Boundary terms in a cluster bound for the spinless t–V model on the dimerized zigzag ladder at n = 1/2

Spinless fermions move on an infinite one-dimensional lattice with sites A and B in each cell. Each cell's bonds, with the far end's cell offset in brackets, are of three types:
  α (strong): A–B, with t = 1, V = 1
  β (weak): B–A(1), with t = 0.5, V = 0.5
  γ (second neighbours): A–A(1), B–B(1), with t = −0.5, V = 0.5
Each site has four bonds.

  H = Σ_bonds [−t T_ij + V q_i q_j],

with T_ij = c†_i c_j + h.c. and q_i = n_i − ½. There are n = 1/2 fermions per site, or 1 per cell, and e is the ground-state energy per site.

Take the cluster A0 B0 A1 B1 A2 B2, with sites numbered 1 to 6 in that order. Sites are named by position, so B1 is site B of cell 1. Which equalities between the means of equivalent operators raise its lower bound on e most, starting from equal weights?

Bounds are rounded outwards (lower ones down, upper ones up). Gaps and percentages come from the printed numbers.

Averaging a ground state over the lattice's symmetries keeps its energy and gives equivalent terms equal means. All sites are equivalent. So if a cluster operator h has the same total coefficient, for each type of term, as one cell of H − μ Σ q_i, then 2e = ⟨h⟩, which is at least the lowest level λ of h over all sectors of particle number. Each bound has its own best μ, and a cluster's means refer to a mixture of the lowest states of h with the right density. The cluster has the bonds α 12 34 56, β 23 45, γ 13 24 35 46. Equal weights give
  h = −(1/3)(T_12 + T_34 + T_56) − 0.25(T_23 + T_45) + 0.25(T_13 + T_24 + T_35 + T_46) + (1/3)(q_1 q_2 + q_3 q_4 + q_5 q_6) + 0.25(q_1 q_3 + q_2 q_3 + q_2 q_4 + q_3 q_5 + q_4 q_5 + q_4 q_6) − μ[(1/3)(q_1 + q_2 + q_3 + q_4 + q_5 + q_6)],
and e ≥ −0.67334 at μ ≈ −0.05. The largest sector has 20 states. Some of the means that should agree are (uncertified)
  T_12 0.888, T_34 0.865;
  q_1 q_2 −0.212, q_3 q_4 −0.185;
  T_13 0.003, T_24 −0.106;
  q_1 −0.136, q_2 0.113, q_3 0.023.

Upper bounds come from trial states. Uncorrelated sites, filled at random, have energy 0. A Hartree–Fock state with about equal densities on all sites gives e ≤ −0.64808. A matrix-product state of bond dimension 16 gives e ≤ −0.64967. A gap is the distance from a lower bound to −0.64967, relative to the energy 0.64967 gained over the uncorrelated sites.

If operators F and G are equivalent in the lattice, a multiple of F − G may be added to h, and the best one forces ⟨F⟩ = ⟨G⟩. Below, operators are averaged over the permutations generated by (1 6)(2 5)(3 4). For the five types of operator whose means disagree most, among simple ones on up to three orbitals, imposing just the most violated relation gives
  q_2 − q_1, with mean 0.249: e ≥ −0.66357;
  q_3 T_56 − q_1 T_34, with mean 0.133: e ≥ −0.66310;
  T_13 − T_24, with mean 0.109: e ≥ −0.67187;
  q_2 T_34 − q_3 T_12, with mean 0.108: e ≥ −0.66426;
  q_3 T_45 − q_1 T_23, with mean 0.105: e ≥ −0.66953.
Each step below makes such trials and keeps the best, reoptimizing all coefficients. An arrow is a translation, and ~ another symmetry.
step | F | G | their sites | ⟨F⟩, ⟨G⟩ before | both after | lower bound | its rise as a share of the starting gap
1 | q_3 T_56 | q_1 T_34 | A1 A2 B2 → A0 A1 B1 | 0.013, −0.120 | −0.0002 | −0.66310 | 43%
2 | q_3 q_4 | q_1 q_2 | A1 B1 → A0 B0 | −0.210, −0.228 | −0.224 | −0.65593 | 30%
3 | q_1 T_24 | q_3 T_46 | A0 B0 B1 → A1 B1 B2 | 0.102, 0.095 | 0.096 | −0.65502 | 3.8%
4 | q_2 T_14 | q_3 T_14 | B0 A0 B1 ~ A1 A0 B1 | 0.019, −0.016 | 0.0004 | −0.65426 | 3.2%

Steps 1, 3 and 4 bring in operators that h did not contain. Rounded to three decimals, the final certificate, at μ = −0.5, adds to h
  0.236(q_3 T_56 − q_1 T_34) + 1.389(q_3 q_4 − q_1 q_2) + 0.532(q_1 T_24 − q_3 T_46) + 0.081(q_2 T_14 − q_3 T_14).
With 0, 1, 2, … fermions the lowest levels are about 0.12, −1.25, −1.308, −1.309, −1.309, −0.97, 1.12. The proved minimum gives e ≥ −1.30855/2 ≥ −0.65428. A separate certificate, not shown, has less rounded coefficients, and its own minimum over all particle numbers gives −0.65426.

Optimizing the weights of H's terms imposes 6 relations and gives −0.65440. Whole families add to that:
family | more relations | lower bound | share of that gap closed
+ q_k T_ij | 6 | −0.65409 | 6.6%
+ the families on up to three orbitals together | 8 | −0.65409 | 6.6%
The single family's largest mismatch at the optimized weights is q_1 T_24 0.096 against q_3 T_46 0.095.
The family q_k q_i q_j, with two relations, gains next to nothing alone and has no row. The last row took 0.1 s from a warm start, and the four chosen relations reach 99.1% of its gain over their starting point.

The gap 0.00442 of the best bound splits among the terms of H by the difference of their uncertified means:
term | coefficient per site | mean in the bound | in the best trial state | part of the gap
T_ij on α bonds | −0.5 | 0.9493 | 0.9627 | −0.0067
q_i q_j on α bonds | 0.5 | −0.2255 | −0.2324 | −0.0035
T_ij on β bonds | −0.25 | 0.2394 | 0.1844 | 0.0138
q_i q_j on β bonds | 0.25 | −0.0049 | 0.0044 | 0.0023
T_ij on γ bonds | 0.5 | 0.0000 | −0.0005 | −0.0003
q_i q_j on γ bonds | 0.5 | −0.0113 | −0.0137 | −0.0012

Result: −0.65409 ≤ e ≤ −0.64967, a gap of 0.68%. The lower bound comes from adding the family q_k T_ij, by a separate certificate that is not shown.